A random-field ferromagnet on the Shastry–Sutherland lattice, repeating every 16 sites

The infinite Shastry–Sutherland lattice has sites (1,−2), (−2,−1), (2,1), (−1,2), repeated with periods (6,0) and (0,6), with metric R² = x² + y². Spins σ = ±1 have H = −Σ J σσ′ − Σ η σ, with bonds on the pairs at R² = 8 and those at 10. The couplings have periods (12,0) and (0,12). A cell's sites are a (1,−2), b (7,−2), c (−2,−1), d (4,−1), e (2,1), f (8,1), g (−1,2), h (5,2), i (1,4), j (7,4), k (−2,5), l (4,5), m (2,7), n (8,7), o (−1,8), p (5,8). Two letters name a bond, which may cross into the next cell. Unless listed, J = 1 and η = 0.

Sample 1: η = −1 on c, h; η = 1 on l; η = 2 on j; η = −3 on a, b; η = 3 on e, o; η = −4 on g, k; η = 4 on m, n; η = −5 on i.
Sample 2: η = −1 on c; η = 1 on d, e; η = 2 on b; η = −3 on p; η = −5 on n; η = 5 on a.
Sample 3: η = 2 on d, j; η = −3 on l.
Sample 4: η = −2 on d, m; η = 3 on e; η = 4 on l; η = −5 on i; η = 5 on f, h, k.

Bound each sample's ground-state energy per cell, E₀, over all configurations of the infinite lattice.

Per cell, E = −S + 2W, where S is the sum of the strengths |J| and |η|, and W is that sum over the broken (positive) terms. A path of bonds between opposite fields, written [a…b], must break a bond or an end's field. If such paths are weighted so that those through each term add to at most its strength, their total weight is at most W. Those tried here repeat no letter and have at most 6 terms.

Sample 1 has S = 78. Its shortest candidates have 3 terms ([ae], [am], [ao], [bn], [co], [eg], [eh], [ei], [hj], [hl], [il], [im], [jk], [kn], [ko]), and the best weights give W ≥ 13. Breaking ae, am, ao, bn, co, eg, ei, il, im, jk, kn, ko, h in every cell (a single letter is a field) would pay for these, but gives [ade] no break. Allowing up to 4, 5 terms (69, 275 candidates) gives 15, 17.
The certificate puts weight 1 on [ao], [am], [ae], [bn], [co], [ei], [eg], [im], [il], [kn], [ko], [bpn], [hlm], [kjn], [bdpm], [gfhj], [gcfj]. So E₀ ≥ −78 + 2·17 = −44.
Setting σ = −1 on the whole cell breaks e, j, l, m, n, o, so W = 17 and E₀ = −44. The shortest paths proved 76% of W. A ground state can break terms with spare strength only at zero density, and here these are ac, ad, bc, bf, de, dh, eh, gi, gk, ik, jl, lp, mo, no, g, i, k.

Sample 2 has S = 58. Its shortest candidates have 3 terms ([ac], [bc], [bn], [bp], [dp]), and the best weights give W ≥ 4. Breaking bn, bp, dp, c in every cell would pay for these, but gives [aon] no break. Allowing up to 4, 5 terms (21, 75 candidates) gives 6, 9.
The certificate puts weight 1 on [ac], [aon], [amp], [bpn], [aedp], [adbn], [bfjn], [dhlp], [egkn]. So E₀ ≥ −58 + 2·9 = −40.
Setting σ = +1 on the whole cell breaks c, n, p, so W = 9 and E₀ = −40. The shortest paths proved 44% of W. Strength is spare on bc, cf, cg, co, eh, ei, fg, fh, gi, hj, ik, il, im, jk, jl, ko, lm, mo.

Sample 3 has S = 47. Its shortest candidate has 3 terms ([jl]), and the best weights give W ≥ 1. Breaking jl in every cell would pay for it, but gives [dpl] no break. Allowing up to 4 terms (4 candidates) gives 3.
The certificate puts weight 1 on [jl], [dpl], [jhl]. So E₀ ≥ −47 + 2·3 = −41.
Setting σ = +1 on the whole cell breaks l, so W = 3 and E₀ = −41. The shortest paths proved 33% of W.

Sample 4 has S = 71. Its shortest candidates have 3 terms ([de], [dh], [ei], [ik], [il], [lm]), and the best weights give W ≥ 6. Breaking de, dh, ei, ik, il, lm in every cell would pay for these, but gives [dae] no break. Allowing up to 4 terms (26 candidates) gives 9.
The certificate puts weight 1 on [de], [dh], [ei], [il], [ik], [eam], [igk], [iml], [lpm]. So E₀ ≥ −71 + 2·9 = −53.
Setting σ = +1 on the whole cell breaks d, i, m, so W = 9 and E₀ = −53. The shortest paths proved 67% of W.

All this took 0.2 s, with the cell's paths already listed.